The equation of state of the Hubbard model with exchange on a chain with four-rings and four sites per cell

Spin-½ electrons move on an infinite one-dimensional lattice with sites A, B, C and D in each cell. Each cell's bonds, with the far end's cell offset in brackets, are of three types:
  α: A–B, A–B(1)
  β: A–C, A–C(1)
  γ: B–D
Coordination numbers are 4 for A, 3 for B, 2 for C, and 1 for D.

  H = Σ_bonds [−t T_ij + J S_i·S_j] + Σ_sites U d_i,

with T_ij = Σ_σ (c†_iσ c_jσ + h.c.), n_i = n_i↑ + n_i↓, d_i = n_i↑ n_i↓ and S_i the spin at i. Here t = 1, J = −0.4 and U = 4. Let e(n) be the ground-state energy per site at n electrons per site. What do bounds on it prove about the chemical potential, the charge gap at n = 1 and phase separation?

Bounds are rounded outwards (lower ones down, upper ones up), and the lines' intercepts down. Percentages come from the printed numbers.

Lower bounds come from Anderson's argument. In a symmetry-averaged state equivalent terms have equal means, so one cell of H − μ Σ n_i has the same mean as any cluster operator h with the same total coefficient for each type of term. That mean is at least the lowest level of h over all particle numbers. The coefficients are optimized on the sites A0 B0 C0 D0, and then on A0 B0 C0 A1 B1 C1 D1, there with T_ij and S_i·S_j allowed on further pairs, in 2 s a point. Sites are named by position, so B1 is site B of cell 1. Upper bounds are from matrix-product states of bond dimension up to 56. The gap between the two is given relative to the energy that the upper bound gains over uncorrelated sites, filled at random so as to minimize just the on-site terms.

At n = 1, with sites numbered from 1 as listed, the coefficients on four sites, at μ = 1.02, round to
  h = −2 T_12 − 2 T_13 − T_24 − 0.8 S_1·S_2 − 0.8 S_1·S_3 − 0.4 S_2·S_4 + 4 d_1 + 4 d_2 + 4 d_3 + 4 d_4 − 1.02 n_1 − 1.02 n_2 − 1.02 n_3 − 1.02 n_4.
With 0, 1, 2, … electrons the lowest levels are about 0.00, −3.94, −6.61, −7.735, −7.753, −5.78, −2.69, 1.94, 7.84. The proved minimum gives e ≥ [−7.7527 + 1.02 × 4]/4 ≥ −0.919.

The table's other lower bounds, including all those on 7 sites, come from separate certificates that are not shown. Unless stated otherwise, what follows uses the better lower bound in each row. Each certificate holds at every density, as a line of slope μ below e(n).
n | lower bound, 4 sites | lower bound, 7 sites | upper bound | uncorrelated sites | gap | the better bound's line
1/8 | −0.366 | −0.366 | −0.342 | 0 | 7.0% | −0.001 − 2.921n
1/4 | −0.731 | −0.658 | −0.596 | 0 | 10% | −0.093 − 2.26n
3/8 | −0.937 | −0.796 | −0.744 | 0 | 7.0% | −0.511 − 0.76n
1/2 | −1.144 | −0.859 | −0.816 | 0 | 5.3% | −0.696 − 0.326n
5/8 | −1.157 | −0.886 | −0.826 | 0 | 7.3% | −0.876 − 0.017n
3/4 | −1.169 | −0.846 | −0.782 | 0 | 8.2% | −1.467 + 0.828n
7/8 | −1.044 | −0.736 | −0.671 | 0 | 9.7% | −1.567 + 0.949n
1 | −0.919 | −0.584 | −0.509 | 0 | 15% | −2.583 + 1.999n
5/4 | −0.169 | 0.154 | 0.218 | 1.000 | 8.2% | −3.81 + 3.171n
Exactly, e(0) = 0 and e(2) = 4.

Since e is convex, its slopes on either side of n lie between those of any chords to a lower and a higher density. The best chords give:
  n = 1/8: μ ≥ (−0.366 − 0)/0.125 ≥ −2.93 and μ ≤ (−0.596 + 0.366)/0.125 ≤ −1.84
  n = 1/4: μ ≥ (−0.658 + 0.342)/0.125 ≥ −2.53 and μ ≤ (−0.744 + 0.658)/0.125 ≤ −0.68
  n = 3/8: μ ≥ (−0.796 + 0.596)/0.125 ≥ −1.60 and μ ≤ (−0.816 + 0.796)/0.125 ≤ −0.16
  n = 1/2: μ ≥ (−0.859 + 0.744)/0.125 ≥ −0.92 and μ ≤ (−0.826 + 0.859)/0.125 ≤ 0.27
  n = 5/8: μ ≥ (−0.886 + 0.816)/0.125 ≥ −0.56 and μ ≤ (−0.782 + 0.886)/0.125 ≤ 0.84
  n = 3/4: μ ≥ (−0.846 + 0.816)/0.25 ≥ −0.12 and μ ≤ (−0.509 + 0.846)/0.25 ≤ 1.35
  n = 7/8: μ ≥ (−0.736 + 0.782)/0.125 ≥ 0.36 and μ ≤ (−0.509 + 0.736)/0.125 ≤ 1.82
  n = 1: μ ≥ (−0.584 + 0.782)/0.25 ≥ 0.79 and μ ≤ (0.218 + 0.584)/0.25 ≤ 3.21
  n = 5/4: μ ≥ (0.154 + 0.509)/0.25 ≥ 2.65 and μ ≤ (4 − 0.154)/0.75 ≤ 5.13
The charge gap at n = 1, the jump of the slope, is at most 3.21 − 0.79 = 2.42. Chords cannot show that it is positive.

If two densities coexist, e is linear between them. That rules out these pairs, and any that enclose them:
  0 and 1/4: mixed with weights 1/2 and 1/2, they have energy at least −0.329, but e(1/8) ≤ −0.342;
  1/8 and 3/8: mixed with weights 1/2 and 1/2, they have energy at least −0.581, but e(1/4) ≤ −0.596;
  1/4 and 5/8: mixed with weights 2/3 and 1/3, they have energy at least −0.734, but e(3/8) ≤ −0.744;
  3/8 and 3/4: mixed with weights 2/3 and 1/3, they have energy at least −0.813, but e(1/2) ≤ −0.816;
  1/2 and 7/8: mixed with weights 2/3 and 1/3, they have energy at least −0.818, but e(5/8) ≤ −0.826;
  7/8 and 5/4: mixed with weights 2/3 and 1/3, they have energy at least −0.440, but e(1) ≤ −0.509;
  1 and 2: mixed with weights 3/4 and 1/4, they have energy at least 0.562, but e(5/4) ≤ 0.218.

At a given μ the density minimizes e − μn. A line a + sn and a trial value Φ of e − μn then require a + (s − μ)n ≤ Φ.
  At μ = −1.5 the state with n = 1/4 reaches −0.221, so n ≥ (−0.221 + 0.093)/(−2.26 + 1.5) ≥ 0.16 and n ≤ (−0.221 + 0.511)/(−0.76 + 1.5) ≤ 0.40.
  At μ = −0.5 the state with n = 1/2 reaches −0.566, so n ≥ (−0.566 + 0.093)/(−2.26 + 0.5) ≥ 0.26 and n ≤ (−0.566 + 0.876)/(−0.017 + 0.5) ≤ 0.65.
  At μ = 0.5 the state with n = 3/4 reaches −1.157, so n ≥ (−1.157 + 0.696)/(−0.326 − 0.5) ≥ 0.55 and n ≤ (−1.157 + 1.567)/(0.949 − 0.5) ≤ 0.92.
  At μ = 2 the state with n = 1 reaches −2.509, so n ≥ (−2.509 + 1.567)/(0.949 − 2) ≥ 0.89 and n ≤ (−2.509 + 3.810)/(3.171 − 2) ≤ 1.12.